Closed-form bounds for a C₂₀H₁₄ non-Kekulé diradical with four hexagons in the Hubbard model

The molecule is C₂₀H₁₄, with the SMILES [CH2]C([CH2])=C1C=CC2=CC3=CC=CC4=CC=CC(=C43)C2=C1. Its 20 carbons, numbered in that order, have one π orbital each, and the 23 bonds are 1–2–3, 4–5–…–18, 19–20, 2–4, 4–20, 7–19, 9–18, 13–18 and 17–19. The Hamiltonian is H = −t Σ hᵢⱼ + U Σ nᵢ↑nᵢ↓, where hᵢⱼ = Σσ (c†ᵢσ cⱼσ + h.c.) hops along a bond. Here t = 1 and U = 2, so energies are in units of t.

We bracket E₀, the lowest energy of this finite lattice model with 20 π electrons, from the bond graph and its spectrum. Working figures are rounded, while bounds come from interval arithmetic.

Bounds are rounded outwards (lower ones down, upper ones up), and working figures to the nearest. Gaps and percentages come from the printed bounds, and a percentage after “at least” is rounded down.

The graph is bipartite, with the 11 atoms 1, 3, 4, 6, 8, 10, 12, 14, 16, 18 and 19 on one sublattice and nine on the other, so by Lieb's theorem the ground state has spin 1. Its adjacency matrix A has two zero eigenvalues, and the others are ±x, where y = x² solves y⁹ − 23y⁸ + 219y⁷ − 1130y⁶ + 3473y⁵ − 6579y⁴ + 7672y³ − 5308y² + 1976y − 301 = 0. So x = 2.5332, 2.1817, 1.8071, 1.7493, 1.3564, 1.1696, 1, 0.8943 and 0.7000. Dropping the repulsion gives E₀ ≥ −2Σx ≥ −26.784.

Langer and Mattis's bound splits H − 10 by spin, into two copies of Tσ + 0.5Σsᵢ(nᵢσ − ½), where Tσ is one spin's hopping and sᵢ = 2nᵢ,−σ − 1 = ±1 is conserved. With s the diagonal matrix of those signs, each is at least −½tr√(A² + 0.25 − 0.5(As + sA)). Changing sign on one sublattice reverses only the last term, so by concavity it can be dropped:
E₀ ≥ 10 − tr√(A² + 0.25) ≈ 10 − 2(2.5821 + 2.2383 + 1.8750 + 1.8194 + 1.4456 + 1.2720 + 1.1180 + 1.0246 + 0.8602) − 2×0.5 = −19.4704, and the certified bound is E₀ ≥ −19.471.

Counting closed walks avoids the eigenvalues. From tr A² = 46, Jensen's inequality gives E₀ ≥ 10 − 20√(23/10 + 0.25) ≥ −21.938. The graph has 23 bonds, 34 two-bond paths, 49 three-bond paths, eight three-armed stars and four 6-cycles, so tr A⁴ = 2×23 + 4×34 = 182 and tr A⁶ = 2×23 + 12×34 + 6×49 + 12×8 + 12×4 = 892. The Gauss rule with these moments of y = x² has nodes at the roots of 127y² − 789y + 659, 0.9944 and 5.2182, with weights 13.8179 and 6.1821. It can only overestimate √(y + 0.25), whose fourth derivative is negative, so E₀ ≥ −19.871, which recovers 84% of the 2.467 that Jensen lost.

For upper bounds, let the two spins fill the negative levels of −A with opposite staggered potentials ±Δ. At Δ = 0.3, with ω = √(x² + Δ²), each eigenvalue ±x contributes −x²/ω to the hopping energy and Δ/ω to the total staggered moment.

x | eigenvalues | ω | x²/ω | Δ/ω
2.5332 | 2 | 2.5509 | 2.5156 | 0.1176
2.1817 | 2 | 2.2022 | 2.1614 | 0.1362
1.8071 | 2 | 1.8318 | 1.7827 | 0.1638
1.7493 | 2 | 1.7748 | 1.7242 | 0.1690
1.3564 | 2 | 1.3892 | 1.3244 | 0.2160
1.1696 | 2 | 1.2075 | 1.1329 | 0.2484
1.0000 | 2 | 1.0440 | 0.9579 | 0.2874
0.8943 | 2 | 0.9433 | 0.8478 | 0.3180
0.7000 | 2 | 0.7616 | 0.6434 | 0.3939
0.0000 | 2 | 0.3000 | 0.0000 | 1.0000

The hopping energy is −26.1806, and the moment per atom is m = 0.30503. Each atom's double occupancy is (1 − mᵢ²)/4, and uneven moments only lower the total, so this spin-density wave's repulsion is at most 10(1 − m²) ≈ 9.0696, and E₀ ≤ −17.110. A self-consistent unrestricted determinant reaches −17.297, with |n↑ − n↓| = 0.69 (1, 3), 0.41 (8), 0.32 (10, 12), 0.28 (2), 0.26 (14), 0.24 (16), 0.23 (6), 0.22 (20), 0.20 (4, 11), 0.19 (5), 0.17 (15, 19), 0.16 (9), 0.15 (7), 0.14 (17), 0.13 (13) and 0.11 (18) on the atoms in brackets.

A product of singlets puts the six-electron ground state on the hexagons {4, 5, 6, 7, 19, 20} and {9, 10, 11, 12, 13, 18} (at most −5.4094 each) and the two-electron one on 2–3, 14–15 and 16–17 (1 − √5 = −1.2361 each), and leaves one electron on each of atoms 1 and 8. The other eight bonds average to zero, so E₀ ≤ −14.527.

With the unrestricted determinant, −19.471 ≤ E₀ ≤ −17.297, a gap of 13% of that state's binding energy from separate atoms. A matrix-product state of bond dimension 200 reaches −18.398, so at least 50% of that gap is on the upper side. The ground state is also a trial state at any other U′, with energy E₀ + (U′ − 2)D, where D = Σ⟨nᵢ↑nᵢ↓⟩. Langer and Mattis's bound is −24.644 at U′ = 0.5 and −14.809 at U′ = 4, so (−14.809 + 18.398)/2 ≤ D ≤ (−18.398 + 24.644)/1.5. The mean double occupancy D/20 therefore lies between 0.089 and 0.209.